A moment bootstrap for the attractive Hubbard model on the martini lattice at n = 11/8

Spin-½ electrons move on an infinite two-dimensional lattice with sites A, B, C and D in each cell. Each cell's bonds, with the far end's cell offset in brackets, are of two types:
  α (spokes): A–B, C–A(1,0), D–A(0,1), with t = 1
  β (triangles): B–C, B–D, C–D, with t = 0.5
Each site has three bonds.

  H = −Σ_bonds t T_ij + Σ_sites U d_i,

with T_ij = Σ_σ (c†_iσ c_jσ + h.c.), n_i = n_i↑ + n_i↓ and d_i = n_i↑ n_i↓. Here U = −4. There are n = 11/8 electrons per site, or 11/2 per cell, and e is the ground-state energy per site. Which families of operators raise the lower bound on e most?

Bounds on e are rounded outwards (lower ones down, upper ones up), and a tiny safety margin can shift even round values. Gaps and percentages come from the rounded bounds.

For any operators O_a, the matrix ⟨O_a† O_b⟩ is positive semidefinite. The expectation values (moments) of a ground state averaged over the symmetries of H obey this. So the least energy of all symmetric moments that do, and that have the given density, is a lower bound, which a sum of squares certifies. Sites are named by position, so B10 is site B of cell (1,0). The equations of motion
  [c↑(A11), H] = −[c↑(C01) + c↑(D10) + c↑(B11)] − 4 n↓(A11) c↑(A11),
  [c↑(B00), H] = −c↑(A00) − 4 n↓(B00) c↑(B00) − 0.5 [c↑(C00) + c↑(D00)]
suggest which O to try.

Positive density matrices on single bonds, kept throughout, give e ≥ −3.68751. At that optimum the amplitudes g = ⟨c†_i↑ c_j↑⟩ around site A have Σg² = 3 × 0.3125² ≈ 0.293, above Pauli's limit ⟨n↑⟩(1 − ⟨n↑⟩) = 0.531 × 0.469 ≈ 0.249. Operators are taken from windows: those of radius 0 to 2, counted in bonds, around the sites A00 B00 hold 2, 6 and 12 sites. Taking as O every c_i and c†_i in the largest window gives −3.48841. That optimum has Σg² = 3 × 0.2575² ≈ 0.199. The site is empty, spin up, spin down or doubly occupied with probabilities 0.4121, 0.05525, 0.05525 and 0.4774, for which Cauchy–Schwarz allows 0.05525(√0.4121 + √0.4774)² ≈ 0.098, so no state has these moments. Adding b_iσ = (2n_i,−σ − 1)c_iσ gives −3.27755. With windows of radius 0, 1 and 2 this bound is −3.68751, −3.29319 and −3.27755.

Upper bounds come from trial states. Uncorrelated sites, filled at random so as to minimize just the on-site terms, have energy −2.75. A BCS state (on-site pair amplitudes up to 0.31) gives e ≤ −3.13767. Separate strips holding 5/6 of the bonds, in matrix-product states of bond dimension 120, give e ≤ −3.18751. A gap is the distance from a lower bound to −3.18751, relative to the energy −2.75 + 3.18751 = 0.43751 gained over the uncorrelated sites.

Each round now tries every remaining family and keeps the best. One-site operators fill the window of radius 2, and the others that of radius 1, which has 6 bonds. Here a pair i, j is a bond; a triple i, j, k is any three connected sites; l is two bonds from i; ñ_i = n_i − 1; S is the spin. Adjoints and all spin components are included. The 4-site ρ is the density matrix of the sites A00 B00 C00 D00. A ground state also has ⟨[H, O]⟩ = 0, which is tried for number-conserving O of low degree whose equation needs no new moments. Each entry is the rise of the rounded lower bound, in percent of the distance 0.09004 from −3.27755 to the upper bound, and 0 stands for anything under 0.05.
family | new moments at first | round 1 | round 2 | round 3 | round 4 | round 5 | round 6
{n_i, n_i², S_i, c†_i c_j} | 139 | 0.7 | 2.7 | 0 | 0.1 | 0 | 0
{c_i c_i, c_i c_j} | 45 | 0 | 0 | 1.3 | 0 | 0 | 0
ñ_i c_j | 96 | 23.7 | kept | kept | kept | kept | kept
S_i c_j | 110 | 17.2 | 9.9 | 4.2 | 4.6 | kept | kept
c†_i c_j c_j | 96 | 20.9 | 25.1 | kept | kept | kept | kept
S_i S_j | 16 | 0 | 0 | 0 | 0 | 0 | 0
S_i b_j | 110 | 9.6 | 4.8 | 0.8 | 1.2 | 1.3 | 1.2
c†_i c_j c_k | 402 | 5.4 | 10.0 | 7.6 | kept | kept | kept
c†_i c_l | 24 | 0 | 0 | 0.6 | 0 | 0 | 0
4-site ρ | 464 | 17.9 | 9.3 | 2.7 | 1.3 | 0.7 | 0.6
⟨[H, O]⟩ = 0 | 0 | 0.9 | 0.2 | 0.2 | 3.2 | 3.3 | kept

In the ladder each row adds to those above it. The last columns are some uncertified means at one optimum. Sums and limits use their unrounded values.
added | moments | largest matrix | seconds for this solve alone | lower bound | gap | d_i on A | d_i on B, C and D | T_ij on α | T_ij on β | S_i·S_j on β | Σg² | its Cauchy–Schwarz limit
bonds only | 22 | 4 | <0.1 | −3.68751 | 114% | 0.438 | 0.646 | 1.250 | 1.000 | −0.141 | 0.293 | 0.152
c_i | 35 | 12 | <0.1 | −3.48841 | 69% | 0.477 | 0.684 | 1.030 | 0.498 | −0.043 | 0.199 | 0.098
b_i | 70 | 24 | <0.1 | −3.27755 | 21% | 0.355 | 0.698 | 0.940 | 0.326 | −0.017 | 0.166 | 0.184
ñ_i c_j | 166 | 36 | <0.1 | −3.25621 | 16% | 0.304 | 0.712 | 0.945 | 0.289 | −0.015 | 0.167 | 0.188
c†_i c_j c_j | 290 | 48 | 0.2 | −3.23362 | 11% | 0.334 | 0.702 | 0.911 | 0.294 | −0.014 | 0.156 | 0.186
c†_i c_j c_k | 802 | 84 | 1 | −3.22678 | 9.0% | 0.338 | 0.700 | 0.903 | 0.298 | −0.020 | 0.153 | 0.186
S_i c_j | 1008 | 96 | 2 | −3.22268 | 8.0% | 0.334 | 0.700 | 0.903 | 0.295 | −0.011 | 0.153 | 0.188
⟨[H, O]⟩ = 0 | 1008 | 96 | 1 | −3.21975 | 7.4% | 0.313 | 0.705 | 0.918 | 0.279 | −0.009 | 0.158 | 0.190
S_i b_j | 1343 | 108 | 3 | −3.21865 | 7.1% | 0.314 | 0.704 | 0.917 | 0.278 | −0.009 | 0.158 | 0.189
all the others at once | 1837 | 108 | 6 | −3.21811 | 7.0% | 0.313 | 0.705 | 0.917 | 0.276 | −0.010 | 0.158 | 0.189
A spin with three neighbours has Σ_j S_i·S_j ≥ −1.25. In the row 'c_i', site A holds a spin with probability 0.111, which allows −0.139, yet the sum is −0.249. The later rows respect this to 0.01 at that site.

From the bound −3.21865 after round 6, leaving out c_i costs 0.01634; ñ_i c_j costs 0.00953; c†_i c_j c_k costs 0.00691; c†_i c_j c_j costs 0.00625; b_i costs 0.00616; S_i c_j costs 0.00389; ⟨[H, O]⟩ = 0 costs 0.00290; S_i b_j costs 0.00110.

The gap 0.03060 of the best bound splits among the terms of H by the difference of their uncertified means:
term | coefficient per site | mean in the bound | in the best trial state | part of the gap
d_i on A | −1 | 0.3131 | 0.2803 | 0.0328
d_i on B, C and D | −3 | 0.7046 | 0.7237 | −0.0573
T_ij on α bonds | −0.75 | 0.9167 | 0.8999 | 0.0126
T_ij on β bonds | −0.375 | 0.2765 | 0.1630 | 0.0426
These approximate parts add up to 0.0307.

Result: −3.21811 ≤ e ≤ −3.18751, a gap of 7.0%. The best mean-field energy found, −3.13767, is too high by 0.04984 to 0.08044.